A particle in a convex octagon

The vertices are A(1, 0), B(4, 0), C(5, 1), D(5, 3), E(4, 4), F(1, 4), G(0, 2) and H(0, 1). Bound the lowest eigenvalue λ of the continuum −∇² with hard walls.

Bounds are rounded outwards (lower ones down, upper ones up), and mean energies are rounded up. Gaps and errors come from the printed bounds.

Each side has a linear function d that vanishes on it, and a point's distance from it is d/|∇d|.

side | function | length | value at (3, 2) | length/distance
AB | d₁ = y | 3 | 2 | 3/2
BC | d₂ = y + 4 − x | √2 | 3 | 2/3
CD | d₃ = 5 − x | 2 | 2 | 1
DE | d₄ = 8 − x − y | √2 | 3 | 2/3
EF | d₅ = 4 − y | 3 | 2 | 3/2
FG | d₆ = 2x + 2 − y | √5 | 6 | 5/6
GH | d₇ = x | 1 | 3 | 1/3
HA | d₈ = x + y − 1 | √2 | 4 | 1/2

The area is S = 17.5, the perimeter P = 15.4787, and the last column adds up to Q = 7.0000. As d₁ + d₅ = 4, the inradius is R ≤ 4/(1 + 1) ≤ 2.000. With j = 2.4048255… the first zero of J₀, the classical inequalities for convex regions give:

name | inequality | bound
Hersch | λ ≥ (π/2R)² | 0.6168
Makai | λ ≥ (πP/4S)² | 0.4825
Faber–Krahn | λ ≥ πj²/S | 1.038
Pólya–Szegő | λ ≤ j²Q/2S | 1.157
Pólya | λ ≤ (πP/2S)² | 1.931

Next, |∇ψ|² = (∂yψ)² + (∂xψ)². The longest chords in these directions are 4×(0, 1) (between F and A) and 5×(1, 0) (between H and C). On a chord t×v, the squared derivative along v costs at least π²/t², so λ ≥ π²(1/16 + 1/25) ≥ 1.011.

Barta's bound is the infimum of −∇²φ/φ for a positive φ. With φ = d₁^0.7 d₂^0.4 d₃^0.7 d₄^0.4 d₅^0.7 d₆^0.6 d₇^0.4 d₈^0.4 that ratio is

0.21/d₁² + 0.48/d₂² + 0.21/d₃² + 0.48/d₄² + 0.21/d₅² + 1.2/d₆² + 0.24/d₇² + 0.48/d₈² − 0.56/(d₁d₂) + 0.56/(d₁d₄) + 0.98/(d₁d₅) + 0.84/(d₁d₆) − 0.56/(d₁d₈) − 0.56/(d₂d₃) + 0.56/(d₂d₅) + 1.44/(d₂d₆) + 0.32/(d₂d₇) − 0.56/(d₃d₄) + 1.68/(d₃d₆) + 0.56/(d₃d₇) + 0.56/(d₃d₈) − 0.56/(d₄d₅) + 0.48/(d₄d₆) + 0.32/(d₄d₇) + 0.64/(d₄d₈) − 0.84/(d₅d₆) + 0.56/(d₅d₈) − 0.96/(d₆d₇) − 0.48/(d₆d₈) − 0.32/(d₇d₈).

Exact Bernstein coefficients on 10 triangles show it to be at least 0.838. At (2.6, 2), where d = (2, 3.4, 2.4, 3.4, 2, 5.2, 2.6, 3.6), it is 0.8408. This bound is below Faber–Krahn's.

Crouzeix–Raviart elements prove λ₂ ≥ 2.41, so Temple's bound is mean − variance/(2.41 − mean). The trial states are d₁d₂d₃d₄d₅d₆d₇d₈ times a polynomial. The mean energy and variance below belong to the polynomial that is best for Temple, and Rayleigh's upper bound has its own.

degree | terms | mean | variance | Temple | Rayleigh | gap/Rayleigh | time
0 | 1 | 1.190 | 0.709 | 0.608 | 1.190 | 49% | 8 ms
1 | 3 | 1.191 | 0.7071 | 0.610 | 1.184 | 48% | 10 ms
2 | 6 | 1.144 | 0.578 | 0.687 | 1.111 | 38% | 10 ms
4 | 15 | 1.1322 | 0.4234 | 0.800 | 1.092 | 27% | 20 ms
6 | 28 | 1.121 | 0.320 | 0.872 | 1.087 | 20% | 30 ms
8 | 45 | 1.114 | 0.259 | 0.914 | 1.0843 | 16% | 50 ms

Lehmann–Goerisch with 981 quintic finite-element functions gives 1.082767 ≤ λ ≤ 1.082770. Measured from the latter, Temple's error at degree 8 is about 110 times Rayleigh's. At G, with 153.4°, ψ grows as r^1.17, but these polynomials as r².